Casimir inequalities for a spin-(½, ½, 1, 1) Heisenberg strip with four sites, one triangle, one square and one pendant spin per cell

Each cell n ∈ ℤ has spins aₙ, bₙ, cₙ and dₙ of lengths ½, ½, 1 and 1 (ħ = 1), and

H = Σₙ [3 (aₙ·bₙ + aₙ·dₙ + dₙ·aₙ₊₁) + 2 (aₙ·aₙ₊₁ + bₙ·cₙ + bₙ·bₙ₊₁)].

Bound the ground-state energy per cell, e, in exact rationals by adding angular momenta.

Bounds and percentage ranges are rounded outwards (lower ends down, upper ends up), but a fraction's decimal after ≈ is rounded to the nearest. The gap and percentages come from the printed bounds.

Averaged over n, let x = ⟨aₙ·bₙ⟩, y = ⟨aₙ·dₙ + dₙ·aₙ₊₁⟩/2, z = ⟨aₙ·aₙ₊₁⟩, u = ⟨bₙ·cₙ⟩ and v = ⟨bₙ·bₙ₊₁⟩, so that e = 3x + 6y + 2z + 2u + 2v. A block here is two groups of spins, with one coupling inside each and one between them. The pairs in a group of total length A add up to [A(A + 1) − Σs(s + 1)]/2, and groups of lengths A ≥ B have a scalar product in [−B(A + 1), AB]. A block's lowest level, averaged over its images under the lattice's symmetries, is a linear inequality on the means, and a linear program combines these.

Single bonds give x ≥ −3/4, y ≥ −1, z ≥ −3/4, u ≥ −1 and v ≥ −3/4, so e ≥ −9/4 − 6 − 3/2 − 2 − 3/2 = −53/4 = −13.25.

Blocks of three spins:
- a₂·(d₁ + b₂) ≥ −½×(3/2 + 1), so x + y ≥ −5/4 (the last optimum had −7/4).
- b₁·(a₁ + c₁) ≥ −½×(3/2 + 1), so x + u ≥ −5/4 (was −7/4).
- a₂·(d₁ + d₂) ≥ −½×(2 + 1), so y ≥ −3/4 (was −1).
- With a₁ + a₂ of length 0 or 1, d₁·(a₁ + a₂) + 2 a₁·a₂ is at least 0 − 3/2 = −3/2 or −2 + 1/2 = −3/2, so y + z ≥ −3/4 (was −7/4).
- b₂·(b₁ + b₃) ≥ −½×(1 + 1), so v ≥ −1/2 (was −3/4).
Then e = (x + y) + 2(x + u) + 3y + 2(y + z) + 2v ≥ −5/4 − 5/2 − 9/4 − 3/2 − 1 = −17/2 = −8.5. An optimal point is x = −1/2, y = −3/4, z = 0, u = −3/4, v = −1/2.

Blocks of four spins:
- a₂·(d₁ + b₂ + d₂) ≥ −½×(5/2 + 1), so x + 2y ≥ −7/4 (was −2).
- b₂·(b₁ + c₂ + b₃) ≥ −½×(2 + 1), so u + 2v ≥ −3/2 (was −7/4).
Then e = 2(x + 2y) + (x + u) + 2(y + z) + (u + 2v) ≥ −7/2 − 5/4 − 3/2 − 3/2 = −31/4 = −7.75. An optimal point is x = −1/4, y = −3/4, z = 0, u = −1, v = −1/4. Such blocks of five or six gain nothing in x, y, z, u and v alone.

Bring in the uncoupled p = ⟨dₙ·dₙ₊₁⟩ and q = ⟨aₙ·dₙ₊₁ + dₙ·aₙ₊₂⟩/2, which must cancel in the end:
- b₁·(a₁ + c₁ + b₂) ≥ −½×(2 + 1), so x + u + v ≥ −3/2.
- With d₁ + d₂ + a₃ of length ½, 3/2 or 5/2, 5 a₂·(d₁ + d₂ + a₃) + d₁·d₂ + d₁·a₃ + d₂·a₃ is at least −15/4 − 2 = −23/4, −25/4 − 1/2 = −27/4 or −35/4 + 2 = −27/4, so 11y + 5z + p + q ≥ −27/4.
- With d₂ + a₃ of length ½ or 3/2, −3 d₁·(d₂ + a₃) + 2 d₂·a₃ is at least −3/2 − 2 = −7/2 or −9/2 + 1 = −7/2, so 2y − 3p − 3q ≥ −7/2.
Then e = (x + 2y) + 2(x + u + v) + (1/2)(y + z) + (3/10)(11y + 5z + p + q) + (1/10)(2y − 3p − 3q) ≥ −7/4 − 3 − 3/8 − 81/40 − 7/20 = −15/2 = −7.5. An optimal point is x = −1/2, y = −5/8, z = −1/8, u = −3/4, v = −1/4, p = 3/4, q = 0.

Bring in the uncoupled r = ⟨bₙ·dₙ + dₙ·bₙ₊₁⟩/2 and t = ⟨aₙ·bₙ₊₁ + bₙ·aₙ₊₁⟩/2, which must cancel in the end:
- With d₁ + b₂ + d₂ + a₃ of length 0, 1, 2 or 3, 6 a₂·(d₁ + b₂ + d₂ + a₃) + d₁·b₂ + d₁·d₂ + d₁·a₃ + b₂·d₂ + b₂·a₃ + d₂·a₃ is at least 0 − 11/4 = −11/4, −6 − 7/4 = −31/4, −9 + 1/4 = −35/4 or −12 + 13/4 = −35/4, so 6x + 13y + 6z + p + q + 2r + t ≥ −35/4.
- With d₁ + b₂ + d₂ of length ½, 3/2 or 5/2, 5 a₂·(d₁ + b₂ + d₂) + d₁·b₂ + d₁·d₂ + b₂·d₂ is at least −15/4 − 2 = −23/4, −25/4 − 1/2 = −27/4 or −35/4 + 2 = −27/4, so 5x + 10y + p + 2r ≥ −27/4.
- With d₁ + b₂ and d₂ + a₃ of lengths (½, ½), (½, 3/2), (3/2, ½) or (3/2, 3/2), −3 (d₁ + b₂)·(d₂ + a₃) + d₁·b₂ + 3 d₂·a₃ is at least −3/4 − 1 − 3 = −19/4, −9/4 − 1 + 3/2 = −7/4, −9/4 + 1/2 − 3 = −19/4 or −27/4 + 1/2 + 3/2 = −19/4, so 3y − 3p − 3q − 2r − 3t ≥ −19/4.
- With b₁ + b₂ of length 0 or 1, −d₁·(b₁ + b₂) + b₁·b₂ is at least 0 − 3/4 = −3/4 or −1 + 1/4 = −3/4, so v − 2r ≥ −3/4.
- d₁·d₂ ≤ 1×1, so p ≤ 1.
Then e = (1/3)(6x + 13y + 6z + p + q + 2r + t) + (2/15)(5x + 10y + p + 2r) + (1/3)(x + u) + (1/9)(3y − 3p − 3q − 2r − 3t) + (38/45)u + (37/45)(u + 2v) + (16/45)(v − 2r) − (2/15)p ≥ −35/12 − 9/10 − 5/12 − 19/36 − 38/45 − 37/30 − 4/15 − 2/15 = −1303/180 ≈ −7.2389. An optimal point is x = −1/4, y = −7/10, z = 19/180, u = −1, v = −1/4, p = 1, q = −3/10, r = 1/4, t = 1/60.

All two-group blocks of up to six among nine consecutive spins (ordered a₁, b₁, c₁, d₁, a₂, …), with 23 unknowns, give e ≥ −7.1214 from 21 inequalities, a separate certificate that is not printed. The uncoupled p, q, r and t were picked with hindsight, by trying subsets of the means in this program's certificate.

From above, take products of blocks in which two groups at full length are coupled to their least total spin. The projection theorem gives the moments, and a bond between blocks has their product. Periods of 1 and 2 cells were searched.
- Single spins, repeated every two cells: point a₁, c₁, a₂, b₂ up and b₁, d₁, c₂, d₂ down. Then x = (−1/4 + 1/4)/2 = 0, y = −1/2, z = 1/4, u = −1/2 and v = −1/4, so e ≤ −4.
- Pairs, repeated every two cells: couple c₁ with b₁ to total spin ½, pointing down, so that ⟨b₁·c₁⟩ = −1, ⟨cᶻ₁⟩ = −2/3 and ⟨bᶻ₁⟩ = 1/6; likewise d₁ with a₂, pointing up; likewise c₂ with b₂, pointing up; likewise d₂ with a₃, pointing up. Then x = (−1/36 + 1/36)/2 = 0, y = (−2×1 − 2×1/9)/4 = −5/9, z = 1/36, u = −1 and v = −1/36, so e ≤ −16/3 ≈ −5.3333.
- Up to five spins, repeated every two cells: couple a₁ + c₁ (spin 3/2) with b₁ to total spin 1, pointing up, so that ⟨a₁·b₁⟩ = −5/12, ⟨b₁·c₁⟩ = −5/6, ⟨aᶻ₁⟩ = 5/12, ⟨cᶻ₁⟩ = 5/6 and ⟨bᶻ₁⟩ = −1/4; couple d₁ + d₂ (spin 2) with a₂ to total spin 3/2, pointing down, so that, for example, ⟨d₁·a₂⟩ = −3/4, ⟨dᶻ₁⟩ = −9/10 and ⟨aᶻ₂⟩ = 3/10; couple c₂ with b₂ to total spin ½, pointing down, so that ⟨b₂·c₂⟩ = −1, ⟨cᶻ₂⟩ = −2/3 and ⟨bᶻ₂⟩ = 1/6. Then x = (−5/12 + 1/20)/2 = −11/60, y = (−2×3/4 − 2×3/8)/4 = −9/16, z = 1/8, u = (−5/6 − 1)/2 = −11/12 and v = −1/24, so e ≤ −671/120 ≈ −5.5917.

Numerically, locally translation-invariant density matrices on 9 spins certify e ≥ −6.670 (1 s for the best cluster tried), and a matrix-product state of bond dimension 32 certifies e ≤ −6.524 (1 s). The gap between the rational bounds −7.1214 (from all two-group blocks) and −671/120 is 1.53, about 23% of |e| ≈ 6.524. By the numerical bounds, the rational lower bound's own error is 29 to 40% of that gap.

The matrix-product state has x = −0.1733, y = −0.6900, z = 0.1344, u = −0.8993, v = −0.1676, p = 0.7959, q = −0.2302, r = 0.1495 and t = −0.0043 (uncertified). Its excess over −1303/180 is the sum of each inequality's slack times its multiplier:

inequality | slack | multiplier | product
6x + 13y + 6z + p + q + 2r + t ≥ −35/4 | 0.4070 | 1/3 | 0.1357
5x + 10y + p + 2r ≥ −27/4 | 0.0784 | 2/15 | 0.0105
x + u ≥ −5/4 | 0.1774 | 1/3 | 0.0591
3y − 3p − 3q − 2r − 3t ≥ −19/4 | 0.6968 | 1/9 | 0.0774
u ≥ −1 | 0.1007 | 38/45 | 0.0850
u + 2v ≥ −3/2 | 0.2655 | 37/45 | 0.2183
v − 2r ≥ −3/4 | 0.2834 | 16/45 | 0.1008
p ≤ 1 | 0.2041 | 2/15 | 0.0272

These products, from the rounded means, add up to 0.7140.

With coupling J on the z, u and v bonds, e = 3x + 6y + Jz + Ju + Jv. Keep to coupled pairs. Other blocks then matter too:
- a₂·(a₁ + a₃) ≥ −½×(1 + 1), so z ≥ −1/2.

J | optimal x, y, z, u, v | e ≥
0 to 6 | −1/4, −3/4, 0, −1, −1/4 | −21/4 − (5/4)J
6 to 12 | −1/4, −1/4, −1/2, −1, −1/4 | −9/4 − (7/4)J